Nine strictly correlated electrons in a dome-shaped cloud

In continuous three-dimensional space, nine electrons have a density ρ ∝ √(1 − r²/4) for r < 2. Pairs at distance d repel with w = 1/d. V is the least mean repulsion of any plan, a joint distribution of the 9 positions with density ρ.

Bounds on V are rounded outwards (lower ones down, upper ones up), and percentages come from the printed numbers unless stated otherwise. Each ⟨1/r⟩_k is rounded up.

A simple plan puts electron k in the k-th concentric shell of unit charge, in a random direction. By Newton's theorem it sees the inner ones as central charges, so V ≤ Σ(k − 1)⟨1/r⟩_k ≤ 1·1.07 + 2·0.885 + 3·0.780 + 4·0.708 + 5·0.653 + 6·0.608 + 7·0.568 + 8·0.528 ≤ 23.2.

Upper bounds. The mean number N(r) within r is 1, 2, … at r = 0.821, 1.05, 1.21, 1.35, 1.47, 1.59, 1.70, 1.82. Cut ρ into 1800 thin shells of equal weight, deal them into 200 equally likely configurations, optimize each one's angles and rotate it at random. Placing electrons at N(r) = t, 1 + t, 2 + t, … for 0 < t < 1 gives V ≤ 18.8390, the zigzag t, 2 − t, 2 + t, 4 − t, 4 + t, … gives 18.8040, and annealing the deal gives 18.7937 (5 s).

Lower bounds. Suppose w ≥ g = u(r) + u(r′) + Σ_{l≤L} K_l(r, r′) P_l(cos θ) at all radii and mutual angles θ, where each kernel K_l is positive semidefinite. Summed over all pairs and self-pairs, its term is a sum of squared multipole moments, which average at least those of ρ (zero for l > 0). So V ≥ 8∫ρu + ½∬ρρK₀ − ½Σ∫ρK_l(r, r). A semidefinite program finds g in 18 radial splines, and interval arithmetic checks it everywhere, lowering it slightly where needed. Gaps to the best plan are relative to its repulsion:
L | unknowns | V ≥ | gap | time | g at r = r′ = 1.4
0 | 171 | 13.8238 | 26% | 4 s | 0.357
1 | 342 | 17.9151 | 4.7% | 4 s | 0.502 + 0.209 cos θ
2 | 513 | 18.6044 | 1.0% | 5 s | 0.547 + 0.277 cos θ + 0.088 P₂
3 | 684 | 18.7706 | 0.12% | 5 s | 0.573 + 0.325 cos θ + 0.143 P₂ + 0.040 P₃
4 | 855 | 18.7708 | 0.12% | 7 s | 0.573 + 0.323 cos θ + 0.141 P₂ + 0.039 P₃
Terms of g under 0.0005 in size are left out.

So 18.7708 ≤ V ≤ 18.7937. What follows is uncertified. In the best plan, multipole fluctuations account for 3% of the unrounded gap (l = 0), 2% (l = 1), 14% (l = 2) and 5% (l = 3). The rest is any other l, w − g on the plan's pairs, and discretization.

The bound's derivative approximates the Kantorovich potential v = δV/δρ; a trap −v would balance the repulsion. The last three columns are averages over the best plan, for an electron at r and for the count within r:
r | N(r) | ρ | v − v(1.9) | r² × outward force | distance to nearest neighbour | count's variance
0.47 | 0.19 | 0.44 | 2.10 | 0.18 | 1.5 | 0.16
0.69 | 0.60 | 0.43 | 1.87 | 0.59 | 1.4 | 0.24
0.94 | 1.48 | 0.40 | 1.52 | 1.37 | 1.5 | 0.42
1.1 | 2.30 | 0.38 | 1.27 | 1.96 | 1.5 | 0.73
1.2 | 2.92 | 0.36 | 1.11 | 2.41 | 1.4 | 0.59
1.4 | 4.39 | 0.33 | 0.777 | 3.23 | 1.5 | 0.76
1.5 | 5.21 | 0.30 | 0.614 | 3.64 | 1.5 | 0.78
1.6 | 6.08 | 0.27 | 0.453 | 4.01 | 1.5 | 0.88
1.7 | 6.96 | 0.24 | 0.297 | 4.39 | 1.5 | 1.57
1.8 | 7.81 | 0.20 | 0.147 | 4.78 | 1.5 | 1.01
1.9 | 8.55 | 0.14 | 0 | 5.08 | 1.6 | 0.25

How closely the rounded series for g follow w at r = r′ = 1.4 (rounded and not yet lowered, they can slightly exceed it):
θ | w | L = 1 | L = 2 | L = 4
15° | 2.736 | 0.704 | 0.894 | 1.043
30° | 1.380 | 0.683 | 0.842 | 0.954
45° | 0.933 | 0.650 | 0.765 | 0.830
60° | 0.714 | 0.607 | 0.675 | 0.700
75° | 0.587 | 0.556 | 0.584 | 0.587
90° | 0.505 | 0.502 | 0.503 | 0.503
105° | 0.450 | 0.448 | 0.440 | 0.447
120° | 0.412 | 0.398 | 0.398 | 0.411
150° | 0.370 | 0.321 | 0.362 | 0.369
180° | 0.357 | 0.293 | 0.358 | 0.352

Each program's dual is a relaxed pair distribution. In any plan 9 + 2⟨Σ_{i<j} P_l(cos θ)⟩ is a mean square, but these distributions need to keep it nonnegative only for l ≤ L:
l | L = 1 | L = 2 | L = 4 | plan
1 | 0.1 | 0.2 | 0.2 | 0.2
2 | −24 | 0.2 | 0.4 | 0.3
3 | 21 | −18 | 0.3 | 0.4
4 | 30 | 41 | 8 | 6
5 | −5 | 4 | 22 | 23
6 | −4 | 16 | 11 | 9

Some of the plan's configurations, as radii and angles from the outermost, with their repulsion before rounding:
1.7 at 0°, 1.7 at 78°, 1.5 at 74°, 1.5 at 119°, 1.4 at 77°, 1.4 at 140°, 1.2 at 78°, 1.2 at 144°, 0.38 at 50°: repulsion 18.9
1.8 at 0°, 1.8 at 92°, 1.7 at 134°, 1.6 at 80°, 1.3 at 70°, 1.3 at 121°, 1.1 at 77°, 1.1 at 150°, 0.55 at 46°: repulsion 18.8
1.8 at 0°, 1.8 at 90°, 1.7 at 135°, 1.5 at 76°, 1.5 at 129°, 1.5 at 78°, 0.96 at 72°, 0.95 at 146°, 0.65 at 55°: repulsion 18.8
1.9 at 0°, 1.8 at 104°, 1.8 at 130°, 1.5 at 80°, 1.4 at 121°, 1.2 at 71°, 1.0 at 72°, 0.91 at 154°, 0.73 at 51°: repulsion 18.7
1.9 at 0°, 1.8 at 112°, 1.8 at 118°, 1.5 at 73°, 1.4 at 72°, 1.1 at 138°, 1.1 at 141°, 0.85 at 64°, 0.79 at 61°: repulsion 18.7